How a Zeeman field on H polarizes the rest of HSiCl

HSiCl lies in the yz plane, with z pointing from Si to Cl and H on the +y side. It has Si–H = 1.54 Å, Si–Cl = 2.11 Å and ∠HSiCl = 96°. Ĥ is the Coulomb Hamiltonian of 12 electrons (20 more are frozen) in 9 orbitals: 9a′² 10a′² 11a′² 3a″² 12a′² 13a′² of Hartree–Fock (RHF) in cc-pVDZ, and the 3 virtual combinations closest to the STO-3G space. Its rounded integrals define a finite-basis problem, not the continuum one. Energies are in Eh, with totals counted from E(RHF) = −749.011 Eh. The Fock levels are 9a′ −1.091 (91% on Cl), 10a′ −0.673 (53% on Si), 11a′ −0.516 (57% on Cl), 3a″ −0.473 (95% on Cl), 12a′ −0.469 (82% on Cl), 13a′ −0.350 (67% on Si), 4a″ 0.107 (95% on Si), 14a′ 0.282 (76% on Si) and 15a′ 0.423 (59% on Si). Percentages are uncertified weights of orbitals on atoms and, below, of vectors in excitations i → a of the RHF determinant (only the largest are listed).

ψ is the lowest of 1316 ¹A′ states (in Cs), with energy E₀. Let O_b be the valence spin S_z on atom b, in Löwdin-orthogonalized projections of the valence STO-3G functions. Adding −εO_a to Ĥ, where a is H, changes ⟨O_b⟩ by εR_b to first order. Bound R_b, first when b is Si. Bounds are rounded outwards. Widths are taken from the printed bounds; other table entries, intermediate steps and diagnostics use unrounded values.

As an exception, the self-response's ratio to the uncoupled one comes from the printed numbers. Its range is rounded outwards.

R_b = 2⟨f|K⁻¹|g⟩, where K = Ĥ − E₀, and f and g are O_aψ and O_bψ, both triplets. An untimed diagonalization, then verified, supplies ψ and the gap in K ⪰ Δ for each symmetry in which f has a part:
symmetry | states | lowest state | Δ | f consists of | ‖f‖ | ‖g‖ | ⟨f, g⟩
³A′ | 1680 | 90% 3a″ → 4a″ | 0.286 | 32% 11a′ → 15a′ and 30% 10a′ → 15a′ | 0.3774 | 0.5321 | −0.1413

For any x and y, with residuals r = f − Kx and s = g − Ky, J = ⟨f, y⟩ + ⟨x, s⟩ is off by ⟨r|K⁻¹|s⟩. As ‖2K⁻¹ − 1/Δ‖ ≤ 1/Δ, R_b lies in 2J + (⟨r, s⟩ ± ‖r‖‖s‖)/Δ (Barnsley–Robinson). With x = y = 0 this is (−0.1413 ± 0.3774×0.5321)/0.286 ≈ [−1.20, 0.21]. Taking x = f/ω, with f's mean excitation energy ω = 0.459, and y likewise, gives −0.6139 + (−0.008543 ± 0.08591×0.2021)/0.286 ≈ [−0.71, −0.58]. Later rows make J stationary in larger spaces: the span of O_cψ over all atoms c, or excitations of the determinant. Widths are relative to the uncertified R_b = −0.642.
x and y | dimension | ms | 2J | centre shift | ± | R_b | relative width | R_a
x = y = 0 | 0 | 5 | 0 | −0.494 | 0.702 | [−1.20, 0.21] | 220% | [0.00, 1.00]
x ∝ f, y ∝ g | 1 | 9 | −0.614 | −0.03 | 0.061 | [−0.71, −0.58] | 20% | [0.620, 0.672]
span of all O_cψ | 2 | 6 | −0.614 | −0.03 | 0.06 | [−0.71, −0.58] | 20% | [0.620, 0.672]
singles | 11 | 23 | −0.581 | −0.136 | 0.217 | [−0.94, −0.50] | 69% | [0.58, 0.86]
up to doubles | 107 | 22 | −0.586 | −0.131 | 0.185 | [−0.91, −0.53] | 59% | [0.59, 0.85]
up to triples | 502 | 26 | −0.6402 | −0.0064 | 0.0095 | [−0.657, −0.637] | 3.1% | [0.644, 0.657]
up to quadruples | 1147 | 58 | −0.64139 | −0.00174 | 0.00253 | [−0.6457, −0.6405] | 0.81% | [0.6453, 0.6485]
up to quintuples | 1590 | 97 | −0.6418034 | −0.0000076 | 0.0000085 | [−0.641820, −0.641802] | 0.0028% | [0.645705, 0.645721]

The 2 vectors made from the correlated ψ give an interval 2.9 times narrower than the 107 excitations of the determinant.

For all atoms, beside the uncertified sum over uncoupled RHF orbitals:
b | bonds from H | ⟨f, g⟩ | uncoupled | x ∝ f, y ∝ g | span of all O_cψ | up to quintuples | first of all the trial spaces to fix the sign
H | 0 | 0.1424 | 0.257 | [0.620, 0.672] | [0.620, 0.672] | [0.645705, 0.645721] | x ∝ f, y ∝ g
Si | 1 | −0.1413 | −0.249 | [−0.71, −0.58] | [−0.71, −0.58] | [−0.641820, −0.641802] | x ∝ f, y ∝ g
Cl | 2 | −0.0011 | −0.008 | [−0.06, 0.06] | [−0.06, 0.06] | [−0.003906, −0.003898] | up to quadruples

Alternation of the sign with the number of bonds provably fails at Cl. By the best bounds on R_a, the self-response is 2.51 to 2.52 times the uncoupled one.